The saturation field of a spin-½ Heisenberg strip with two sites, two hexagons and one octagon per cell

Each cell n ∈ ℤ has spins aₙ and bₙ of length ½ (ħ = 1), and

H = H₀ − h Sᶻ_total, with H₀ = Σₙ [aₙ·bₙ + aₙ·bₙ₊₁ − 0.5 bₙ·aₙ₊₂].

Bracket h_sat, the least h at which the polarized state is a ground state.

Bounds are rounded outwards (lower ones down, upper ones up), but values after ≈ are rounded to the nearest.

The polarized state has ⟨H₀⟩ = 2 × 1/4 − 0.5 × 1/4 = 0.375 per cell. A magnon (one spin lowered by a step) of momentum k costs an eigenvalue of h + T, where the Hermitian matrix T has

T_aa = −0.75, T_bb = −0.75, T_ab = 0.5 + 0.5 e^(ik) − 0.25 e^(−2ik).

With u = cos k, det(h + T) = h² − 1.5h + u³ + 0.5u² − 1.25u − 0.25. This is h(h − 1.5) at k = 0 and (h − 1)(h − 0.5) at k = π. Over all k, the largest root in h occurs at cos k = 1/2. Below it a magnon lowers the energy, so h_sat ≥ h₁ = (3 + √19)/4 ≈ 1.83972.

For each spin let ν = ½ − Sᶻ and β = S⁺. Then, summing the quadratic form over sites, H = const + β†(h + T)β + V, with

V = Σₙ [ν(aₙ)ν(bₙ) + ν(aₙ)ν(bₙ₊₁) − 0.5 ν(bₙ)ν(aₙ₊₂)].

Magnons attract through ν(bₙ)ν(aₙ₊₂), so h₁ might not suffice.

From above, H is the sum of the translates of

K = (1/2) (a₁·b₁ + a₂·b₂) + a₁·b₂ − (1/2) b₁·a₃ − h[(1/3) (aᶻ₁ + aᶻ₂ + aᶻ₃) + (1/2) (bᶻ₁ + bᶻ₂)],

whose polarized state lies below all its states with 1, 2, 3 and 4 magnons beyond h ≈ 3.2842, 1.992, 1.261 and 0.827 respectively (no larger number needs more than the highest of these), so h_sat ≤ 3.285. Adding to K the best terms that cancel between translates gives 1.83973.

So 1.83972 ≤ h_sat ≤ 1.83973, which is within 0.00001 of h₁. The upper bound comes from K with the best terms added, by a separate certificate that is not printed.

With coupling g on bₙ·aₙ₊₂, the cluster a₁…a₄ confirms each h₁ as h_sat to 0.00001:

g | h₁ | reached at
−0.25 | 1.8588 | k ≈ 0.289π
−0.75 | 1.8327 | k ≈ 0.349π
−1 | 1.8290 | k ≈ 0.357π
−1.5 | 1.8251 | k ≈ 0.365π
−2 | 1.8232 | k ≈ 0.370π